Raising a lower bound a few Pauli strings at a time: 8 electrons in 6 orbitals of the cation [CH2+]OCl

The cation CH₂ClO⁺ (SMILES [CH2+]OCl). Bond lengths in Å: C–O 1.22; C–H5 1.10. We keep 8 electrons in 6 localized RHF/def2-SVP orbitals, and freeze the other 24. Filled in the mean field: 1 = sp(O), 2 = σ(C–H5), 3 = π(C–O), 4 = p(Cl). Empty: 5 = π*(C–O), 6 = σ*(C–H5).

We keep only the states in which each of the orbital pairs (2, 6) and (3, 5) holds one up and one down electron. Orbitals 1 and 4 stay full. Each electron is then a qubit, which is 0 in the first orbital of its pair and 1 in the second. Qubits 1 and 2 are the pairs' up electrons, and 3 and 4 their down electrons. Leaving out states can only raise the energy, so a lower bound for these qubits is not one for the whole active space. In Pauli strings, with rounded coefficients in millihartree and without its constant or any very small terms, H is defined as the average of this sum and its image under the exchange of qubits 1 ↔ 3 and 2 ↔ 4:
31 X1 − 852 Z1 + 148 X2 − 520 Z2 + 34 X1X2 − 24 X1Z2 + 4 Z1X2 − 3 Z1Z2 + 152 X1X3 + 38 X1Z3 + 18 Z1Z3 + 56 X1X4 − 45 X1Z4 + 10 Z1X4 − 9 Z1Z4 + 124 X2X4 − 162 X2Z4 + 61 Z2Z4

E₀ is the lowest eigenvalue of this H. Its energy is linear in the moments, the expectation values of Pauli strings. As H is real, we can take the state to be real, so that strings with an odd number of Y's have moment zero. We also average the state over the exchange, so that a string and its image have the same moment. Minimizing ⟨H⟩ over all values of the moments that meet a chosen set of necessary conditions is a semidefinite program, and gives a lower bound (the moment or sum-of-squares hierarchy, or bootstrap).

The conditions that we impose are:
- Box bounds: every moment is within ±1.
- The square O†O has ⟨O†O⟩ ≥ 0 for every real combination O of the operators in a chosen basis, so that their moment matrix ⟨A†B⟩ is positive semidefinite. The basis can hold 1 and any string on one or two qubits, times i if it has an odd number of Y's. Products follow from X² = Y² = Z² = 1, XY = iZ, YZ = iX and ZX = iY. A moment enters the program when it first appears in H or in a condition, so a larger basis can bring new unknowns. So we test a candidate on the known part of its matrix, leaving out the operators whose products with it are new moments.

This H is small enough to diagonalize, so we do that first. To make a trial state, we take the main kets of the exact lowest state, and optimize and round their amplitudes. This trial state, which we don't normalize, gives an upper bound. Its kets give the qubits in order, with Z = 1 on 0 and Z = −1 on 1.
ψ = 500|0000⟩ − 63|0101⟩ − 43|1010⟩ + 20|0100⟩ + 20|0001⟩ − 10|0110⟩ − 10|1001⟩ + 6|1111⟩ − 3|1000⟩ − 3|1100⟩ − 3|0010⟩ + 3|1101⟩ − 3|0011⟩ + 3|0111⟩ − 2|1110⟩ − 2|1011⟩
Its energy is U ≈ −1335.240, and its correlation energy, counted from its first ket, is 30. By the gap we mean U minus the lower bound, and by a gain or loss a rise or fall of the lower bound. We also use E₀ to judge our progress and decide when to stop.

We start with these operators in the basis:
Basis: 1
The bound is then −2291.

At each step we look for single operators or small groups that would rule out the current minimizer, and shortlist them, mainly by cheap estimates that use ψ. We try each candidate by solving again, and keep the one that raises the bound most per operator. Those that we show or work through are picked afterwards: the winner, and a sample that favours large gains and violations. Choices are made before rounding, and ties or very near ties are broken arbitrarily. Gains, losses and computed bounds follow from the rounded gaps, so a very small gain or loss shows as zero. Moments, matrix entries, weights and other diagnostics are each rounded from unrounded values, so they can disagree in the last digits, or show as zero when small. Numbers are computed in floating point unless they are called proved. Proved bounds are rounded outwards, and the windows between them come from the printed numbers, as do percentages. By the minimizer we mean the optimal moments, taken near their analytic centre if they aren't unique.

The dual solution is a certificate: it writes ⟨H⟩ as the bound plus nonnegative terms, such as weighted squares. A term's slack is its value in ψ, so the slacks add up to the gap and show where the bound, or ψ, falls short. In a tight certificate, an operator's square can therefore have a large weight only if the operator nearly annihilates ψ. A certificate's split into squares isn't unique, so squares that we quote in different places can come from different splits. In tables, O combines the new operators, and perhaps some already in the basis, so that its square has a negative average at the minimizer.

Step 1. The gap is 956. We try 22 candidates, and show 8.
Terms with most slack, taking at most one from each block: 148(1 + ⟨X2⟩) has 158; 162(1 − ⟨X2Z4⟩) has 148.
The off-diagonal moments that lower the minimizer's energy most, relative to ψ, are ⟨X2⟩ = −1 (0.07 in ψ; coefficient 148 in ⟨H⟩, counting every term with this moment), ⟨X2Z4⟩ = 1 (0.09 in ψ; coefficient −162 in ⟨H⟩), ⟨X1X3⟩ = −1 (−0.17 in ψ; coefficient 152 in ⟨H⟩) and ⟨X2X4⟩ = −1 (−0.24 in ψ; coefficient 124 in ⟨H⟩).
add | O | ⟨O†O⟩ | in ψ | gain
X1, X2, Z4 | X1 + X2 − Z4 + 1 | −8.0 | 2.0 | 369
X1, Z2, X4 | X1 − Z2 + X4 + 1 | −8.0 | 1.9 | 342
X2, Z4 | X2 − Z4 + 1 | −3.0 | 1.0 | 285
X2, X2Z4 | X2 − X2Z4 + 1 | −3.0 | 1.0 | 285
Z2, Z2X4 | Z2 + Z2X4 − 1 | −3.0 | 1.0 | 285
X3, Z2X3, X3X4 | X3 − Z2X3 + X3X4 + 1 | −8.0 | 2.0 | 369
Z4, X1Z4, Z2Z4 | Z4 + X1Z4 − Z2Z4 − 1 | −8.0 | 2.1 | 184
Z4, Z2Z4, X3Z4 | Z4 − Z2Z4 + X3Z4 − 1 | −8.0 | 2.1 | 184
We keep X2 and Z4.

Step 2. The gap is 671. We try 44 candidates, and show 11.
Terms with most slack: 152(1 + ⟨X1X3⟩) has 126; 61(1 + ⟨Z2Z4⟩) has 122; 124(1 + ⟨X2X4⟩) has 94.
(a) The minimizer has ⟨X1Z4⟩ = 1 (−0.01 in ψ; coefficient −45 in ⟨H⟩), ⟨X1⟩ = −1 (−0.01 in ψ; coefficient 31 in ⟨H⟩) and ⟨Z2⟩ = 0.96. For O = X1 − Z4 + 1,
⟨O†O⟩ = 3 − 2⟨X1Z4⟩ + 2⟨X1⟩ − 2⟨Z2⟩ = 3.00 − 2.00 − 2.00 − 1.92 = −2.92, against 1.1 in ψ.
Adding X1 would constrain ⟨X1Z4⟩, ⟨X1X2⟩ and ⟨X1⟩, whose box-bound terms have slack 45 + 34 + 31 = 110. It gains 84.
(b) The minimizer has ⟨Z2Z4⟩ = −1 (0.99 in ψ). For O = Z4 − Z2Z4 − 1,
⟨O†O⟩ = 3 − 4⟨Z2⟩ + 2⟨Z2Z4⟩ = 3.00 − 3.84 − 2.00 = −2.84, against 1.1 in ψ.
Adding Z2Z4 would constrain ⟨Z2Z4⟩, whose box-bound term has slack 122. It gains 120.
Gains from other candidates: X1, Z2 and X3 → 273; X1 and X3 → 161; Z2 → 111; Z2 and X3 → 205; X3 → 57; X4 → 11; X1X2 → 10; iZ1Y2 → 3; iX2Y4 → 111.
We keep Z2Z4.

Step 3. The gap is 551. We try 43 candidates, and show 11.
(a) The minimizer has ⟨X2X4⟩ = −1 (−0.24 in ψ; coefficient 124 in ⟨H⟩) and ⟨Z2⟩ = 0.94. For O = Z4 + 0.7 iX2Y4 − 0.7,
⟨O†O⟩ = 1.98 + 1.4⟨X2X4⟩ − 1.4⟨Z2⟩ = 1.98 − 1.40 − 1.32 = −0.74, against 0.29 in ψ.
Adding iX2Y4 would constrain ⟨X2X4⟩, whose box-bound term has slack 94. It gains 109.
(b) The minimizer has ⟨X1Z4⟩ = 1 (−0.01 in ψ; coefficient −45 in ⟨H⟩) and ⟨X1⟩ = −1 (−0.01 in ψ; coefficient 31 in ⟨H⟩). For O = X1 − Z4 + 1,
⟨O†O⟩ = 3 − 2⟨X1Z4⟩ + 2⟨X1⟩ − 2⟨Z2⟩ = 3.00 − 2.00 − 2.00 − 1.88 = −2.88, against 1.1 in ψ.
Adding X1 would bring in the new moment ⟨X1Z2Z4⟩, and constrain ⟨X1Z4⟩, ⟨X1X2⟩ and ⟨X1⟩, whose box-bound terms have slack 45 + 34 + 31 = 110. It gains 80.
Gains from other candidates: iY2 → 27; X3 → 64; iY4 → 8; iX1Y4 → 49; X1Z4 → 61; iY2X3 → 23; Z2X3 → 2; X2X4 → 98; Z3X4 → 3.
We keep iX2Y4.

Step 4. The gap is 442. We try 41 candidates, and show 9.
(a) The minimizer has ⟨X1⟩ = −1 (−0.01 in ψ; coefficient 31 in ⟨H⟩), ⟨X1Z2⟩ = 1 (−0.01 in ψ; coefficient −24 in ⟨H⟩), ⟨X1Z4⟩ = 1 (−0.01 in ψ; coefficient −45 in ⟨H⟩), ⟨Z2⟩ = 0.90 and ⟨X1X3⟩ = −1. For O = X1 + X3 − Z4 + 1,
⟨O†O⟩ = 4 + 2⟨X1X3⟩ − 2⟨X1Z4⟩ + 4⟨X1⟩ − 2⟨X1Z2⟩ − 2⟨Z2⟩ = 4.00 − 2.00 − 2.00 − 4.00 − 2.00 − 1.80 = −7.80, against 1.7 in ψ.
Adding X1 and X3 would bring in the new moment ⟨X1Z2Z4⟩, and constrain ⟨X1X3⟩, ⟨X1X4⟩, ⟨X1Z4⟩, ⟨X1X2⟩ and 2 more, whose box-bound terms have slack 126 + 54 + 45 + 34 + 55 = 314. They gain 163, and separately they gain 79 and 64.
(b) For O = X1 − Z4 + 1,
⟨O†O⟩ = 3 − 2⟨X1Z4⟩ + 2⟨X1⟩ − 2⟨Z2⟩ = 3.00 − 2.00 − 2.00 − 1.80 = −2.80, against 1.1 in ψ.
Adding X1 would bring in the new moment ⟨X1Z2Z4⟩, and constrain ⟨X1Z4⟩, ⟨X1X2⟩ and ⟨X1⟩, whose box-bound terms have slack 45 + 34 + 31 = 110. It gains 79.
Gains from other candidates: X1, Z1 and X3 → 206; X1, X3 and Z3 → 210; X3 → 64; Z3 → 5; iY4 → 11; iX1Y4 → 66; Z2X3 → 3.
We keep X1 and X3.

Step 5. The gap is 279.2. We try 51 candidates, and show 9.
Terms with most slack: the square of X3 + 0.81 X1 + 0.32 X2 − 0.3 Z4 + … with weight 95 has 139; 38(1 + ⟨X1Z3⟩) has 37; 18(1 + ⟨Z1Z3⟩) has 36.
Off the diagonal, the energy is lowered most by ⟨X1X3⟩ = −0.98 (−0.17 in ψ; coefficient 152 in ⟨H⟩), ⟨X1X4⟩ = −0.91 (−0.04 in ψ; coefficient 56 in ⟨H⟩) and ⟨X2⟩ = −0.22 (0.07 in ψ; coefficient 148 in ⟨H⟩).
add | O | ⟨O†O⟩ | in ψ | gain
Z1 | Z1 + X2 + X3 | −2.8 | 3.0 | 43.7
Z1, Z3 | Z1 + Z3 + 0.8 X2 − 0.8 Z4 | −5.3 | 2.3 | 87.7
iY3 | X3 + 0.7 X1 + 0.7 iY3 | −0.80 | 0.36 | 152.2
Z3 | Z3 + 0.8 X1 − 0.8 Z4 | −1.4 | 0.74 | 47.7
X1Z3 | X1Z3 − 0.7 X1 + 0.7 | −0.90 | 0.59 | 153.9
X1Z3, iY1Z3 | X1 − X1Z3 − iY1Z3 | −3.0 | 1.1 | 193.2
Z1X3 | Z1X3 − 0.7 X3 + 0.7 | −0.90 | 0.59 | 153.9
X2Z3 | X2 + 0.7 X3 − 0.7 X2Z3 | −0.69 | 0.55 | 27.3
Z2X3 | X3 + 0.7 X2 − 0.7 Z2X3 | −0.55 | 0.58 | 16.5
We keep X1Z3. To see why X1Z3 and X1 go together, note that X1Z3|0000⟩ = X1|0000⟩. So this ket of ψ is annihilated by X1Z3 − X1. Its square averages to 0.031 in ψ, against 1.0 for X1Z3 alone. The new certificate has X1Z3 in the square of X1 − 0.99 X1Z3 + 0.15 X3 − 0.04, with weight 430, and its cross terms with X1Z3 supply all of the coefficient 38 of ⟨X1Z3⟩ in ⟨H⟩.

Step 6. The gap is 125.3. We try 51 candidates, and show 10.
(a) The minimizer has ⟨X1X4⟩ = −0.91 (−0.04 in ψ; coefficient 56 in ⟨H⟩) and ⟨Z2⟩ = 0.94. For O = X2 + 0.7 iY2 + 0.7 X3,
⟨O†O⟩ = 1.98 − 1.4⟨Z2⟩ + 1.4⟨X1X4⟩ = 1.98 − 1.32 − 1.27 = −0.61, against 0.58 in ψ.
Adding iY2 gains 53.1.
(b) The minimizer has ⟨Z2Z4⟩ = 0.97. For O = Z2Z4 − 0.9 X2X3 − 1.4,
⟨O†O⟩ = 3.77 − 2.8⟨Z2Z4⟩ + 2.52⟨X1X4⟩ = 3.77 − 2.72 − 2.29 = −1.24, against 0.90 in ψ.
Adding X2X3 would bring in the new moments ⟨X1X2X3⟩ and ⟨X1Z2X4⟩. It gains 11.4.
Gains from other candidates: iY1 → 42.1; iY1 and iY1Z3 → 43.0; Z1Z2 → 1.2; iY1Z3 → 39.3; iX1Y4 → 35.7; iY2Z3 → 7.6; iY2Z4 → 36.6; iY3X4 → 3.7.
We keep iY2. Note that iY2|0000⟩ = −X2|0000⟩. So this ket of ψ is annihilated by iY2 + X2. Its square averages to 0.071 in ψ, against 1.0 for iY2 alone. The new certificate has iY2 in the square of X2 + 0.91 iY2 − 0.77 Z4 + 0.83 + …, with weight 80.

Step 7. The gap is 72.2. We try 51 candidates, and show 6.
Off the diagonal, the energy is lowered most by ⟨X1Z3⟩ = −0.61 (−0.02 in ψ; coefficient 38 in ⟨H⟩), ⟨X2Z4⟩ = 0.21 (0.09 in ψ; coefficient −162 in ⟨H⟩) and ⟨X1X4⟩ = −0.36 (−0.04 in ψ; coefficient 56 in ⟨H⟩).
add | O | ⟨O†O⟩ | in ψ | gain
iY1 | X1 + iY1 − X1Z3 | −2.9 | 1.1 | 41.0
iY1, iY1Z3 | X1 + iY1 − X1Z3 − iY1Z3 | −7.9 | 0.12 | 41.2
Z1Z2, Z1Z3, Z2Z3 | Z1Z2 − Z1Z3 + Z2Z3 − 1 | −8.0 | 0.39 | 26.6
iY1Z3 | X1 − X1Z3 − iY1Z3 | −2.9 | 1.1 | 38.6
X2Z3 | X2Z3 − 0.7 X2 + 0.7 | −0.93 | 0.63 | 15.6
Z3X4 | Z3X4 + 0.8 X1Z3 + 1.1 | −1.0 | 2.9 | 3.0
We keep iY1. Note that iY1|0000⟩ = −X1|0000⟩. So this ket of ψ is annihilated by iY1 + X1. Its square averages to 0.031 in ψ, against 1.0 for iY1 alone. The new certificate has iY1 in the square of X1 + 0.93 iY1 + 0.18 X3 + 0.09 + …, with weight 178.

Step 8. The gap is 31.2. We try 51 candidates, and show 7.
Terms with most slack: the square of X2 + 0.9 iY2 − 0.45 Z4 + 0.59 + … with weight 77 has 11; 10(1 + ⟨Z1X4⟩) has 11.
(a) The minimizer has ⟨Z1X4⟩ = −1 (0.07 in ψ; coefficient 10 in ⟨H⟩) and ⟨Z2⟩ = 0.90. For O = Z1X4 − 0.9 Z4 + 1.3,
⟨O†O⟩ = 3.5 + 2.6⟨Z1X4⟩ − 2.34⟨Z2⟩ = 3.50 − 2.60 − 2.11 = −1.21, against 1.4 in ψ.
Adding Z1X4 would bring in the new moments ⟨Z1X2X4⟩ and ⟨Z1X2Z4⟩, and constrain ⟨Z1X4⟩, whose box-bound term has slack 10.7. It gains 20.0.
(b) The minimizer has ⟨Z1X2⟩ = −1 (0.07 in ψ; coefficient 4 in ⟨H⟩) and ⟨X2X4⟩ = −0.34. For O = iZ3Y4 + 0.8 Z4 + 0.8 iX2Y4,
⟨O†O⟩ = 2.28 + 1.6⟨Z1X2⟩ + 1.6⟨Z1X4⟩ + 1.28⟨X2X4⟩ = 2.28 − 1.60 − 1.60 − 0.44 = −1.36, against 2.2 in ψ.
Adding iZ3Y4 would bring in the new moments ⟨Z1Y2Y3⟩, ⟨Z1X2Z4⟩ and ⟨Z1Y2Y4⟩, and constrain ⟨Z1X4⟩ and ⟨Z1X2⟩, whose box-bound terms have slack 10.7 + 4.3 = 15.0. It gains 5.6.
Gains from other candidates: X4 → 12.3; X1X2 → 11.9; X1X4 → 11.5; iZ1Y4 → 11.2; X2Z3 → 17.5.
We keep Z1X4.

Step 9. The gap is 11.21. We try 51 candidates, and show 7.
Terms with most slack: 4.0(1 + ⟨Z1X2⟩) has 4.3; the square of X1Z3 + 0.79 iY1 + 0.32 Z4 − 0.29 iY2 + … with weight 60 has 3.5.
Off the diagonal, the energy is lowered most by ⟨X2⟩ = 0.00 (0.07 in ψ; coefficient 148 in ⟨H⟩), ⟨Z1X2⟩ = −1 (0.07 in ψ; coefficient 4 in ⟨H⟩), ⟨X2X4⟩ = −0.276 (−0.244 in ψ; coefficient 124 in ⟨H⟩) and ⟨X1Z3⟩ = −0.10 (−0.02 in ψ; coefficient 38 in ⟨H⟩).
add | O | ⟨O†O⟩ | in ψ | gain
Z1 | Z1 + 0.7 X2 − 0.7 Z4 | −0.88 | 0.66 | 7.83
Z1X2 | Z4 − Z1X2 − 1.3 | −1.8 | 1.2 | 6.20
iZ1Y2 | iZ1Y2 + 0.9 X2 − 0.9 Z2Z4 + 0.7 | −0.32 | 0.080 | 0.24
Z1Z2 | Z1Z2 + 0.7 iY2 − 0.7 Z2Z4 | −0.88 | 0.66 | 6.89
iY1Z4 | X1 + 0.6 iY1Z4 + 0.4 iY1 + 0.2 X3 | −0.040 | 0.026 | 0.62
Z1Z4 | Z4 − Z1Z4 + 0.5 iX2Y4 | −0.26 | 0.28 | 4.56
Z2Z3 | Z2Z3 + 0.9 iY2 − 0.9 Z2Z4 + 0.7 X2 | −0.42 | 0.16 | 2.46
We keep Z1. Note that Z1|0000⟩ = |0000⟩. So this ket of ψ is annihilated by Z1 − 1. Its square averages to 0.031 in ψ, against 1.0 for Z1 alone. The new certificate has Z1 in the square of iY1 + 0.56 X1Z3 + 0.44 X1 − 0.41 Z1 + 0.3 + …, with weight 92.

If a square averages to −v at the minimizer, forcing it up to zero should raise the bound by about kv²/2, where k is its stiffness. A new operator often gains more than that, since it allows other squares too. One extra solve gives the stiffness of every square: 1/k = gᵀ(∇²Φ)⁻¹g, where g is the gradient of that average with respect to the independent moments, and Φ = −μ Σ log det is the interior-point solver's barrier, summed over the blocks and scalar inequalities, at the central path's point with μ = gap/200. These estimates can be a poor guide, so we leave them out at steps where box bounds account for much of the gap, and out of a step's table, or its set of worked examples, if that has an estimate far above the gap.

Step 10. The gap is 3.38. We try 50 candidates, and show 8.
Terms with most slack: the square of Z4 − 0.5 X2 − 0.49 iY2 − 0.65 + … with weight 128 has 1.9.
(a) The minimizer has ⟨Z1X2X4⟩ = 0.32 (−0.24 in ψ; coefficient 0 in ⟨H⟩), ⟨Z1⟩ = 0.98, ⟨Z2⟩ = 0.94 and ⟨X2X4⟩ = −0.28. For O = X2 + X4 − Z1X4 + 0.7 iY2,
⟨O†O⟩ = 3.49 + 2⟨X2X4⟩ − 2⟨Z1X2X4⟩ − 1.4⟨Z2⟩ − 2⟨Z1⟩ = 3.49 − 0.56 − 0.64 − 1.32 − 1.96 = −0.99, against 0.16 in ψ.
Adding X4 would bring in the new moment ⟨Z1X2X3⟩, and give the enlarged matrix the lowest eigenvalue −0.31, whose eigenvector's square has stiffness 130, which suggests a gain of 6.2, except that a gain can't exceed the gap. It gains 2.68.
(b) For O = Z1 − 0.5 X2X4 − 1,
⟨O†O⟩ = 2.25 − ⟨Z1X2X4⟩ − 2⟨Z1⟩ + ⟨X2X4⟩ = 2.25 − 0.32 − 1.96 − 0.28 = −0.31, against 0.28 in ψ.
Adding X2X4 would bring in the new moments ⟨Y2Y4⟩, ⟨X1X2X4⟩ and ⟨X1X2Z3X4⟩, and give eigenvalue −0.32 and stiffness 130, so we expect 6.7, except that a gain can't exceed the gap. It gains 2.46.
Gains from other candidates: Z3 → 1.12; Z1Z4 → 1.73; Z2Z3 → 0.62; iY2X4 → 0.15; Z2X4 → 2.40; Z3Z4 → 1.04.
We keep X4.

Step 11. The gap is 0.696. We try 50 candidates, and show 9.
Off the diagonal, the energy is lowered most by ⟨X1X3⟩ = −0.175 (−0.170 in ψ; coefficient 152 in ⟨H⟩), ⟨X1X4⟩ = −0.044 (−0.037 in ψ; coefficient 56 in ⟨H⟩), ⟨X1Z2⟩ = 0.003 (−0.011 in ψ; coefficient −24 in ⟨H⟩) and ⟨X2X4⟩ = −0.2456 (−0.2438 in ψ; coefficient 124 in ⟨H⟩).
add | lowest eigenvector of the enlarged matrix | eigenvalue −v | eigenvector's square in ψ | k | kv²/2 | gain
Z2, iY2X4 | 0.7 Z2 − 0.6 Z1 + 0.2 iY2X4 − 0.1 + … | −0.035 | 0.014 | 2100 | 1.3 | 0.313
Z3 | 0.7 Z4 − 0.7 Z3 + 0.2 iX2Y4 − 0.1 + … | −0.038 | 0.010 | 2200 | 1.6 | 0.403
iY4 | 0.6 iY4 + 0.5 X4 − 0.4 Z2Z4 + 0.4 Z1 + … | −0.0055 | 0.0047 | 2800 | 0.042 | 0.085
iY1Z2 | 0.8 X1 + 0.5 iY1Z2 + 0.3 iY1 + 0.1 X3 + … | −0.024 | 0.018 | 3200 | 0.92 | 0.151
Z1X2 | 0.7 iY2 + 0.6 Z1X2 − 0.3 Z4 + 0.09 Z2Z4 + … | −0.046 | 0.012 | 280 | 0.30 | 0.322
iZ1Y4 | 0.5 iZ1Y4 + 0.5 Z1X4 + 0.5 Z4 − 0.3 Z1 + … | −0.0079 | 0.0039 | 1800 | 0.056 | 0.039
iY2Z3 | 0.8 X2 + 0.5 iY2 + 0.2 iY2Z3 + 0.2 X1Z3 + … | −0.0014 | 0.0019 | 11000 | 0.011 | 0.019
Z3X4 | 0.5 Z3X4 − 0.5 Z1X4 + 0.4 X1 − 0.4 + … | −0.0077 | 0.0013 | 6100 | 0.18 | 0.094
iZ3Y4 | 0.6 iZ3Y4 + 0.6 X4 − 0.4 Z2Z4 + 0.2 Z1 + … | −0.048 | 0.014 | 200 | 0.23 | 0.185
We keep Z3. The new certificate has Z3 in the square of X1 + 0.95 iY1 + 0.29 X2 + 0.17 Z3 + …, with weight 110, and its cross terms with Z3 supply all of the coefficient 38 of ⟨X1Z3⟩ in ⟨H⟩.

Step 12. The gap is 0.293. We try 50 candidates, and show 8.
Terms with most slack: the square of Z4 − 0.83 X2 − 0.76 iY2 − 0.47 + … with weight 165 has 0.20.
add | eigenvector | −v | in ψ | k | kv²/2 | gain
Z2 | 0.6 X1 + 0.6 iY1 − 0.4 Z2 + 0.4 Z4 + … | −0.0052 | 0.00063 | 1100 | 0.015 | 0.033
Z2, iY1Z2, Z3Z4 | 0.6 Z2 − 0.5 X1 − 0.4 iY1 − 0.3 Z3Z4 + … | −0.0086 | 0.0026 | 850 | 0.031 | 0.088
iX1Y3 | 0.8 Z3 − 0.6 Z2Z4 + 0.1 iX1Y3 − 0.07 + … | −0.011 | 0.0011 | 4800 | 0.29 | 0.061
iY1X3 | 0.8 Z1 − 0.6 Z2Z4 + 0.1 iY1X3 − 0.06 + … | −0.011 | 0.0011 | 4800 | 0.29 | 0.050
Z1Z4 | 0.5 Z1 − 0.5 Z1Z4 − 0.4 Z4 + 0.5 + … | −0.0058 | 0.00092 | 5000 | 0.084 | 0.031
X2X3 | 0.8 Z2Z4 − 0.4 Z1 − 0.03 X2X3 − 0.3 + … | −0.00060 | 0.0048 | 16000 | 0.003 | 0.004
Z2Z3 | 0.5 Z2Z3 − 0.4 Z4 − 0.4 X1Z3 − 0.4 iY1 + … | −0.0071 | 0.0021 | 1400 | 0.035 | 0.041
iY3Z4 | 0.6 Z4 − 0.4 Z1 − 0.3 iY3Z4 − 0.3 + … | −0.0044 | 0.0031 | 1400 | 0.014 | 0.041
We keep iX1Y3. The new certificate has iX1Y3 in the square of iY1 + 0.95 X1 + 0.28 Z3 + 0.05 iX1Y3 + …, with weight 64.

Steps 13 to 15, showing only what we keep:
step | gap | add | O | ⟨O†O⟩ | in ψ | gain
13 | 0.232 | iY3 | X1Z3 + 0.9 X3 + 0.9 iY3 + 0.85 iY1 | −0.018 | 0.0072 | 0.054
14 | 0.178 | X2Z4 | X2 + 0.79 iY2 + 0.245 X4 − 0.174 X2Z4 − 0.077 Z4 − 0.04 iY3 | −0.000086 | 0.00084 | 0.087
15 | 0.091 | iY2X3 | Z4 − 0.83 Z2Z4 + 0.25 iX2Y4 − 0.14 Z3 − 0.08 X2 − 0.04 iY2X3 | −0.00039 | 0.0013 | 0.035

With 17 operators added, the bound is −1335.296 and the gap is 0.056. We stop here, because little is left to gain in this way.

Putting every allowed operator into the basis would leave a gap of 0.005.

To see which of the first 14 choices still matter, we take each out of the final basis in turn:
operators | gain when added | loss if removed now
X2, Z4 | 285 | 476
Z2Z4 | 120 | 0.025
iX2Y4 | 109 | 0.060
X1, X3 | 163 | 73.8
X1Z3 | 153.9 | 0.007
iY2 | 53.1 | 0.161
iY1 | 41.0 | 2.119
Z1X4 | 20.0 | 0.013
Z1 | 7.83 | 0.462
X4 | 2.68 | 0.475
Z3 | 0.403 | 0.200
iX1Y3 | 0.061 | 0.052
iY3 | 0.054 | 0.145
X2Z4 | 0.087 | 0.108

The sum-of-squares certificate for the conditions that we chose, rounded to rational numbers and verified in exact arithmetic, proves E₀ ≥ −1335.297. These are some of its main squares:
weight | operator | slack
342 | X1 + 0.97 iY1 + 0.19 X3 − 0.06 Z4 + … | 0.014
209 | X2 + 0.85 iY2 − 0.59 Z4 + 0.24 Z2Z4 + … | 0.028
64 | iY3 + 0.98 X3 + 0.34 Z3 − 0.45 + … | 0.004
8.3 | Z3 + 0.27 Z4 + 0.19 iX1Y3 − 1.15 + … | 0.006
5.1 | Z4 − 0.68 Z1 − 0.43 Z2Z4 + 0.24 iX2Y4 + … | 0.004
0.10 | Z1 + 0.93 iY2 + 0.85 X2Z4 − 0.76 iY1 + … | 0.0002
Note that X1|0000⟩ = −iY1|0000⟩. So this ket of ψ is annihilated by X1 + iY1. Its square averages to 0.031 in ψ, against 1.0 for X1 alone.

With the trial state, we have proved −1335.297 ≤ E₀ ≤ −1335.239, a window of 0.058, or 0.19% of ψ's correlation energy. Our earlier diagonalization gave E₀ ≈ −1335.245, so the lower bound is off by 0.052 and the upper by 0.006.